Driven two-mode Jaynes–Cummings model with a Stark term, a Kerr term and a cross-Kerr term: lowest level of a sector

A doublet (σz = ±1, σ₊ = σ₋† = |↑⟩⟨↓|) couples to untruncated oscillators a and b. In units of a's quantum,
H = a†a + 2b†b + 0.1σz − 0.25σz a†a + 0.05a†²a² + 0.25a†a b†b + 0.6(abσ₊ + a†b†σ₋) + 1.5(σ₊ + σ₋).
Enclose the lowest energy E among the states that H connects to |0,0,↓⟩ (no quanta in a, none in b).

Bounds are rounded outwards (lower ones down, upper ones up). Gaps, misses and percentage errors come from the printed numbers.

abσ₊ annihilates |0,0,↓⟩, and σ₊ and a†b†σ₋ alternately generate |0,0,↓⟩, |0,0,↑⟩, |1,1,↓⟩, |1,1,↑⟩, |2,2,↓⟩, …. In this chain d(n) = ⟨n|H|n⟩ and β(n) = ⟨n−1|H|n⟩², counting sites from 0.
|j,j,↓⟩: d(2j) = j + 2j − 0.1 + 0.25j + 0.05j(j−1) + 0.25j² = 0.3j² + 3.2j − 0.1, β(2j) = 0.36j².
|j,j,↑⟩: d(2j+1) = j + 2j + 0.1 − 0.25j + 0.05j(j−1) + 0.25j² = 0.3j² + 2.7j + 0.1, β(2j+1) = 2.25.
Thus d = −0.1, 0.1, 3.4, 3.1, 7.5, 6.7, 12.2, 10.9, … and β = 0, 2.25, 0.36, 2.25, 1.44, 2.25, 3.24, 2.25, ….

For any weight q > 0, a link can lower the energy by at most qψ(n)² + (β/q)ψ(n−1)², by a completed square. So H ≥ diag R, with R(n) = d(n) − q(n) − β(n+1)/q(n+1) and q(0) = 0. The weights q(2j) = 2j and q(2j+1) = 1.5 give
R(2j) = 0.3j² + 3.2j − 0.1 − 2j − 1.5 = 0.3j² + 1.2j − 1.6,
R(2j+1) = 0.3j² + 2.7j + 0.1 − 1.5 − 0.18(j+1) = 0.3j² + 2.52j − 1.58.
So R = −1.6, −1.58, −0.1, 1.24, 2, … and E ≥ R(0) = −1.6.

Now keep sites 0 to 3 exact. For the tail, q(2j) = 4j and q(2j+1) = 4 give
R(2j) = 0.3j² + 3.2j − 0.1 − 4j − 0.5625 = 0.3j² − 0.8j − 0.6625,
R(2j+1) = 0.3j² + 2.7j + 0.1 − 4 − 0.09(j+1) = 0.3j² + 2.61j − 3.99.
Beyond site 3, R(n) ≥ R(4) = −1.0625 ≥ x = −1.543, so there the pivots of H − x, eliminated inwards by p(n) = d(n) − x − β(n+1)/p(n+1), are at least q(n). From q(4) = 8, rounding down:
p(3): 4.643 − 1.44/8 → 4.463
p(2): 4.943 − 2.25/4.463 → 4.438
p(1): 1.643 − 0.36/4.438 → 1.561
p(0): 1.443 − 2.25/1.561 → 0.001
All are positive, so E ≥ −1.543. The state ψ = (20, −19, 3, −1) has Σψ² = 771 and Σdψ² = −40 + 36.1 + 30.6 + 3.1 = 29.8, and the links subtract 2(380√2.25 + 57√0.36 + 3√2.25) ≥ 1217.4, so ⟨H⟩ ≤ (29.8 − 1217.4)/771 ≤ −1.54.

The coupling lowers the level by S = d(0) − E ≈ 1.44. Each row is a separate certificate, whose pivots keep more digits than the worked ones.
last site kept | lower (pivots) | upper (chain cut there) | gap/S | time
1 | −1.547 | −1.503 | 0.031 | 2 ms
2 | −1.5423 | −1.5377 | 0.0032 | 2 ms
3 | −1.54175 | −1.54157 | 1.3e-4 | 3 ms
4 | −1.541731 | −1.541720 | 7.6e-6 | 3 ms
5 | −1.54172563 | −1.54172545 | 1.3e-7 | 3 ms
6 | −1.5417256053 | −1.5417255988 | 4.5e-9 | 3 ms

The bound −1.6 misses by 4.0% of S, of which 44% is ⟨R⟩ − R(0) and 56% the dropped squares. Uncertified, ⟨a†a⟩ ≈ 0.00970, ⟨b†b⟩ ≈ 0.00970 and ⟨σz⟩ ≈ −0.047.

Second-order perturbation theory about site 0 gives −0.1 − 2.25/0.2 ≈ −11.350, which is too low by 681% of S. Fourth order adds (2.25/0.2²)(2.25/0.2 − 0.36/3.5) ≈ 627.027, and the sum, 615.677, is too high by 42862% of S.

With the couplings scaled by λ, new round weights, and the miss and S taken from each row's upper bound:
λ | bound from the least R | E | its miss/S
0.25 | −0.4750 | [−0.3904, −0.3903] | 29%
0.5 | −0.8300 | [−0.7665, −0.7664] | 9.5%
1.5 | −2.4200 | [−2.3355, −2.3354] | 3.8%
2 | −3.350 | [−3.146, −3.145] | 6.7%
3 | −5.210 | [−4.819, −4.818] | 8.3%